The best shape of cluster for the spinless t–V model on a chain with triangles and five sites per cell at n = 1/5

Spinless fermions move on an infinite one-dimensional lattice with sites A, B, C, D and E in each cell. Each cell's bonds, with the far end's cell offset in brackets, are of three types:
  α: A–B, B–C, B–E
  β: A–C, A–E, C–E
  γ: B–D, D–B(1)
Coordination numbers are 3 for A, C and E, 5 for B, and 2 for D.

  H = Σ_bonds [−t T_ij + V n_i n_j],

with T_ij = c†_i c_j + h.c. and n_i = c†_i c_i. Here t = 1 and V = 2. There are n = 1/5 fermions per site, or 1 per cell, and e is the ground-state energy per site.

Which of these clusters of six sites gives the highest lower bound on e? Sites are named by position, so B1 is site B of cell 1.
  (a) A0 B0 C0 D0 B1 D1
  (b) B0 D0 A1 B1 C1 D1
  (c) A0 B0 C0 D0 B1 E1
  (d) A0 B0 C0 D0 E0 B1
  (e) D0 A1 B1 C1 D1 E1

Bounds are rounded outwards (lower ones down, upper ones up). Gaps come from the printed numbers.

Averaging a ground state over the lattice's symmetries keeps its energy and gives equivalent terms equal means. The equivalent sites are A ~ C ~ E. So if a cluster operator h has the same total coefficient, for each type of term, as one cell of H − μ Σ n_i, then 5e − μ = ⟨h⟩, which is at least the lowest level λ of h over all sectors of particle number. Each bound has its own best μ, and a cluster's means refer to a mixture of the lowest states of h with the right density. A cell has three α bonds, three β bonds and two γ bonds, so with the sites numbered as listed, equal weights are:
cluster | bonds | shape | weight of a bond (α, β, γ) | of a site (A, B, D)
(a) | α 12 23, β 13, γ 24 45 56 | triangle, three dangling sites | 3/2, 3, 2/3 | 3/2, 1/2, 1/2
(b) | α 34 45, β 35, γ 12 24 46 | triangle, three dangling sites | 3/2, 3, 2/3 | 3/2, 1/2, 1/2
(c) | α 12 23 56, β 13, γ 24 45 | triangle, three dangling sites | 1, 3, 1 | 1, 1/2, 1
(d) | α 12 23 25, β 13 15 35, γ 24 46 | four triangles, two dangling sites | 1, 1, 1 | 1, 1/2, 1
(e) | α 23 34 36, β 24 26 46, γ 13 35 | four triangles, two dangling sites | 1, 1, 1 | 1, 1, 1/2

Upper bounds come from trial states. Uncorrelated sites, filled at random, have energy 0.128. A Hartree–Fock state with about equal densities on equivalent sites gives e ≤ −0.63027. A matrix-product state of bond dimension 16 gives e ≤ −0.63110. A gap is the distance from a lower bound to −0.63110, relative to the energy 0.128 + 0.63110 = 0.75910 gained over the uncorrelated sites.

Each bound is at its best μ. N lists the particle numbers in one optimal mixture, with uncertified probabilities.
cluster | equal weights | optimized weights | gap | N | seconds
(a) | −0.74472 | −0.65993 | 3.8% | 1 (0.85), 2 (0.15) | <0.1
(b) | −0.76033 | −0.65779 | 3.5% | 1 (0.87), 2 (0.13) | <0.1
(c) | −0.75803 | −0.65209 | 2.8% | 1 (0.71), 2 (0.29) | <0.1
(d) | −0.65542 | −0.64021 | 1.2% | 1 (0.71), 2 (0.29) | <0.1
(e) | −0.63572 | −0.63572 | 0.61% | 1 (0.95), 2 (0.05) | <0.1

Cluster (e) is best either way. Here a cluster with more bonds always gives the better optimized bound. Reweighting helps (c) most, by 0.10594.

The weights of (a), at μ = −2.94, round to
  h = −3(T_12 + T_23)/2 − 3 T_13 − 0.82 T_24 − 0.95 T_45 − 0.23 T_56 + 6(n_1 n_2 + n_2 n_3)/2 + 6 n_1 n_3 + 2.8 n_2 n_4 + 0.92 n_4 n_5 + 0.28 n_5 n_6 + 8.82(n_1 + n_3)/2 + 2.64 n_2 + 0.3 n_5 + 2.69 n_4 + 0.25 n_6.
With 0, 1, 2, … fermions the lowest levels are about 0.00, −0.359, −0.361, 0.30, 4.75, 14.29, 30.70. The proved minimum gives e ≥ [−0.36062 − 2.94]/5 ≥ −0.66013. A separate certificate, not shown, has less rounded coefficients, and its own minimum over all particle numbers gives −0.65993.

The weights of (d), at μ = −2.31, round to
  h = −3(T_12 + T_23 + T_25)/3 − 3(T_13 + T_15 + T_35)/3 − 1.1 T_24 − 0.9 T_46 + 6(n_1 n_2 + n_2 n_3 + n_2 n_5)/3 + 6(n_1 n_3 + n_1 n_5 + n_3 n_5)/3 + 2.68 n_2 n_4 + 1.32 n_4 n_6 + 6.93(n_1 + n_3 + n_5)/3 + 2.1 n_2 + 0.21 n_6 + 2.31 n_4.
The levels are about 0.00, −0.890, −0.893, 2.88, 8.54, 15.97, 27.55. The proved minimum gives e ≥ [−0.89278 − 2.31]/5 ≥ −0.64056. A separate certificate with less rounded coefficients gives −0.64021.

For (e) the weights, at μ = −0.04, round to
  h = −3(T_23 + T_34 + T_36)/3 − 3(T_24 + T_26 + T_46)/3 − 2(T_13 + T_35)/2 + 6(n_2 n_3 + n_3 n_4 + n_3 n_6)/3 + 6(n_2 n_4 + n_2 n_6 + n_4 n_6)/3 + 4(n_1 n_3 + n_3 n_5)/2 + 0.12(n_2 + n_4 + n_6)/3 + 0.04 n_3 + 0.04(n_1 + n_5)/2.
The levels are about 0.00, −3.139, −3.138, −2.77, 0.38, 5.48, 16.20. The proved minimum gives e ≥ [−3.13860 − 0.04]/5 = −0.63572.

The gap 0.00462 of (e) splits among the terms of H by the difference of their uncertified means:
term | coefficient per site | mean in the bound | in the best trial state | part of the gap
T_ij on α bonds | −0.6 | 0.49464 | 0.50235 | −0.0046
T_ij on β bonds | −0.6 | 0.43745 | 0.44686 | −0.0056
T_ij on γ bonds | −0.4 | 0.20267 | 0.16320 | 0.0158
n_i n_j on α bonds | 1.2 | 0.00244 | 0.00031 | −0.0026
n_i n_j on β bonds | 1.2 | 0.00000 | 0.00000 | 0.0000
n_i n_j on γ bonds | 0.8 | 0.00210 | 0.00416 | 0.0016

Two shapes can share H, each adding its own λ. Pairing (e) with (d) gives −0.63565, and pairing it with (a), (b) or (c) gains nothing at this precision.

Result: −0.63565 ≤ e ≤ −0.63110, a gap of 0.60%. The lower bound comes from pairing (e) with (d), by a separate certificate that is not shown.

With V set to zero, the optimized bounds become (a) −0.66181, (b) −0.65974, (c) −0.65544, (d) −0.64554 and (e) −0.64245, so the lead is unchanged.